Zero-point energy of ¹⁶O¹⁹F from local energies

The ²Π state of ¹⁶O¹⁹F, not rotating and with electron spin ignored, is modelled in cm⁻¹ on the whole line by

H = −12.13 d²/dx² + V, V = 22930y² + 1600y³ + 500y⁴, y = 1 − e⁻ˣ < 1.

Here x = 2.5(r − 1.358) for a bond length r in Å, and the reduced mass 8.6839 u gives the kinetic coefficient K = 12.13. V was fitted to CCSD(T)/def2-TZVPP energies from 1.15 to 1.71 Å (rms error 20 cm⁻¹ about its unrounded minimum) and made to keep a single well outside that range; the rounded numbers define H.

Enclose the lowest eigenvalue E₀, and test the spectroscopic formulas for ¹⁶O¹⁹F against it. All claims are about this model, not about experiment.

Bounds, including any figure marked "at least", are rounded outwards (lower ones down, upper ones up). Slacks and percentages come from the printed numbers.

Expanding, V = 22930(x² − 0.9302x³ + 0.5005x⁴ + …). Perturbation theory then gives levels Y₀₀ + ωₑ(v + ½) − ωₑxₑ(v + ½)², with ωₑ = 2√(12.13·22930) = 1054.781304, ωₑxₑ = 10.574383 and Dunham's constant Y₀₀ = −0.019532.

A Morse curve D(y − η)² has levels (2v + 1)√(KD)(1 − η) − K(v + ½)². With D = 21679 and η = −0.0011, V minus that curve is about −0.02623 − 47.69y + 1251y² + 1600y³ + 500y⁴, which is at least −0.48 (lowest at y = 0.018). So

E₀ ≥ √(12.13·21679)·1.0011 − 12.13/4 − 0.48 ≥ 509.8.

For A = d/dx + W(y), H = K A†A + U with U = V − KW² + K(1 − y)dW/dy, so E₀ ≥ min U. A linear W repeats the Morse comparison. A term wy² in W would cancel the 1600y³ at w ≈ 1.52, and keeps U bounded below for |w| < √(500/12.13) = 6.42. Take

W = −0.46512 + 43.47y + 1.515y²,
U ≈ 524.667 − 0.02993y − 11y² + 2.308y³ + 472.2y⁴.

U has minima 524.603 at y = −0.109 and 524.602 at y = 0.107, so E₀ ≥ 524.60. That removes 99% of the Morse bound's slack. It is still 0.13 under the best upper bound below, 524.726777. In an uncertified grid solution the discarded K⟨A†A⟩ accounts for 8.5×10⁻⁵ cm⁻¹, and the rest is the mean of U above the bound.

From above, take φ = exp(−43.05x − 43.5e⁻ˣ). Integrating by parts, 87⟨yⁿ⁺¹⟩ = (0.9 − n)⟨yⁿ⟩ + n⟨yⁿ⁻¹⟩, so ⟨y⟩ = 0.01034, ⟨y²⟩ = 0.011482362, ⟨y³⟩ = 9.2633×10⁻⁵ and ⟨y⁴⟩ = 0.00039371. The kinetic energy is 12.13·43.05/2, and

E₀ ≤ ⟨H⟩ ≈ 261.09825 + 263.29057 + 0.14821 + 0.19685, at most 524.7339.

The local energy Hφ/φ ≈ 525.2 − 52.77y − 22.99y² + 1600y³ + 500y⁴ has variance σ² = 22.772. Also V ≥ 21700(y + 0.002)² − 2, which puts E₁ above 1512. Temple's inequality, E₀ ≥ ⟨H⟩ − σ²/(E₁ − ⟨H⟩), then lowers ⟨H⟩ by 22.772/(1512 − 524.7339) ≈ 0.02307, to E₀ ≥ 524.7108.

Now multiply φ by a polynomial F(y). Any positive ψ gives Barta's bound E₀ ≥ min Hψ/ψ, which is the factorization with W = −ψ′/ψ; a linear program chooses F for it. Temple's bound uses the F of lowest energy (Ritz's). Each slack is the distance below 524.726777, relative to the anharmonic shift |E₀ − ωₑ/2| = 2.66.

degree ≤ | Barta | slack | Temple | slack | Ritz (upper) | time
0 | −5010.4 | 208000% | 524.7108 | 0.60% | 524.7339 | 200 ms
2 | 505.9 | 708% | 524.712 | 0.56% | 524.7336 | 400 ms
4 | 524.20 | 20% | 524.726701 | 0.0029% | 524.726793 | 500 ms
6 | 524.698 | 1.1% | 524.726776 | 3.8×10⁻⁵% | 524.726777 | 600 ms
8 | 524.7251 | 0.063% | 524.726776 | 3.8×10⁻⁵% | 524.726777 | 1.4 s

Barta's certificate for degree ≤ 6 is F = 1 + 0.015414y + 0.02124y² − 0.4894y³ − 0.486y⁴ − 0.305y⁵ + 0.25y⁶. Its local energy dips to 524.6988 at y = −0.229, 524.6987 at y = −0.032 and 524.6987 at y = 0.148, while φ has an rms width of 0.11 in y. Sturm's theorem shows that neither F nor (H − 524.698)(Fφ)/φ has a root with y ≤ 1.

Barta's bound passes Temple's for φ alone at degree 8. For ¹⁶O¹⁹F the best enclosure is 524.726776 ≤ E₀ ≤ 524.726777 cm⁻¹. Hence ωₑ/2 = 527.39 is too high by at least 2.6, ωₑ/2 − ωₑxₑ/4 = 524.7471 is too high by at least 0.020 and ωₑ/2 − ωₑxₑ/4 + Y₀₀ = 524.727524 is too high by at least 0.00074.

Gaps and ratios use the printed bounds unless stated. Intermediate decimals and uncertified values are each rounded from full precision, but the tested formulas use the printed constants. The final lower bound is the table's at degree 6, and the worked certificates are lower rungs.